20 + 7 unequal charges on the sphere S² with the Coulomb repulsion 1/r

27 classical particles lie on the unit sphere in ℝ³: 20 of kind A with charge q = 1 and 7 of kind B with charge q = 10. A pair at chord distance r has the energy qq′ times 1/r. Enclose the lowest total energy E₀.

Bounds are rounded outwards (lower ones down, upper ones up). Unless stated otherwise, gaps come from the printed bounds.

With t = x·y = 1 − r²/2, two unit charges have f(t) = 1/(2 − 2t)^(1/2). The zonal polynomials of S² are P₁ = t, P₂ = (3t² − 1)/2, P₃ = (5t³ − 3t)/2, P₄ = (35t⁴ − 30t² + 3)/8, … By the addition theorem, Σ_ij z_i z_j P_k(t_ij) ≥ 0 for any weights z.

First take z = q. Then any h = Σ c_k P_k ≤ f with c₁, c₂, … ≥ 0 gives E₀ ≥ [8100c₀ − 720h(1)]/2, as Σq = 90 and Σq² = 720. That is the Delsarte–Yudin problem for M = 45/4 ≈ 11.25 equal particles. If their low multipoles vanished, a particle's partners would have Σ t^j = M⟨t^j⟩ − 1, with the uniform average ⟨t^j⟩, that is −1, 2.75, −1, 1.25, −1, … The best h of degree m touches f at the nodes t of their Gauss or Radau rule, with weights w, and proves 360 Σ w f. The table uses the unrounded t and w.
m | t (w) | f(t) | lower bound
1 | −0.098 (10.25) | 0.6749 | 2490
2 | −1 (2.47), 7/37 (7.78) | 0.5000, 0.7853 | 2643
3 | −0.648 (4.72), 0.372 (5.53) | 0.5508, 0.8925 | 2712.8
4 | −1 (0.87), −0.477 (4.54), 0.420 (4.84) | 0.5000, 0.5819, 0.9281 | 2725.0

A single h touches f at the same t for all pairs, whatever their charges. Instead give pairs of the kinds a and b their own h_ab = c_ab + Σ G_k[a, b] P_k ≤ f. If the matrices G_k are positive semidefinite, each multipole term T_k = ½ Σ_ij q_i q_j G_k[a_i, a_j] P_k(t_ij) is nonnegative, and E is a constant plus Σ_pairs qq′(f − h_ab) + Σ T_k. A certificate of degree 4, checked in interval arithmetic, is
h_AA = 0.84442 + 0.6626 P₁ + 0.4704 P₂ + 0.3415 P₃ + 0.1892 P₄
h_AB = 0.84323 + 0.5623 P₁ + 0.3271 P₂ + 0.159 P₃ + 0.0509 P₄
h_BB = 0.81353 + 0.4772 P₁ + 0.2275 P₂ + 0.0779 P₃ + 0.0137 P₄
The G_k pass an exact positivity test, with determinants 1.1×10⁻⁵, 2.2×10⁻⁵, 0.0013, 1.2×10⁻⁶. The constant is qq′c_ab for each pair, less ½q² Σ_k G_k[a, a] for each particle:
E₀ ≥ 190 × 0.84442 + 1400 × 0.84323 + 2100 × 0.81353 − 10 × 1.6637 − 350 × 0.7963 = 2754.0328.

Semidefinite programs give the best certificates. The middle columns are the dual optimum's nearest shell with at least 0.05 partners, as t (partners), and are uncertified.
degree | A around A | A around B | B around B | lower bound | seconds
1 | 0.066 (19) | −0.038 (20) | −0.152 (6) | 2494 | 0.07
2 | 0.418 (16.15) | 0.275 (14.42) | 0.1 (4.71) | 2652 | 0.1
4 | 0.767 (10.05) | 0.542 (7.57) | 0.257 (3.62) | 2754.2 | 0.2
6 | 0.85 (5.63) | 0.591 (7.57) | 0.236 (3.58) | 2768.9 | 0.2
9 | 0.891 (1.95) | 0.657 (7.63) | 0.223 (2.52) | 2778.07 | 0.4
15 | 0.889 (1.84) | 0.668 (7.12) | 0.257 (1.93) | 2779.14 | 0.8
24 | 0.889 (1.83) | 0.668 (7.12) | 0.256 (1.93) | 2779.14 | 1.4

The best of 800 numerical descents (point group C2) has its nearest pairs in these ranges (up to four in a row).
pairs | t (partners) | energy of all such pairs
A around A | 0.92 to 0.86 (2), 0.77 to 0.76 (0.4), 0.67 to 0.56 (1.4), 0.45 to 0.19 (2.3) | 167.152
A around B | 0.7 to 0.61 (6.29), 0.54 to 0.53 (0.57), 0.42 (0.29), 0.35 to 0.31 (1.43) | 1163.864
B around B | 0.32 to 0.27 (2), −0.02 to −0.13 (2.29), −0.78 to −0.81 (1.43), −0.98 (0.29) | 1449.320
So 2779.14 ≤ E₀ ≤ 2780.34. Relative to the correlation energy (the 909.7 saved over random positions), the gap is 6.1% with a single h of degree 4, and with matrices 31% at degree 1, 14% at 2, 2.9% at 4, 1.3% at 6, 0.25% at 9, 0.13% at 15 and 0.13% at 24.

From unrounded values, the last gap comes from f − h on AB pairs (21%), T₂ (16%), f − h on AA pairs (12%), T₃ (11%) and other terms, each no larger (40% in all). In the degree-24 certificate, the top eigenvectors of G₁, G₂, …, times the charges, weight a B 7.82, 5.95, 3.99, 2.13, 0.53, −0.7, −1.41, −1.58 times as much as an A, against the charge ratio 10.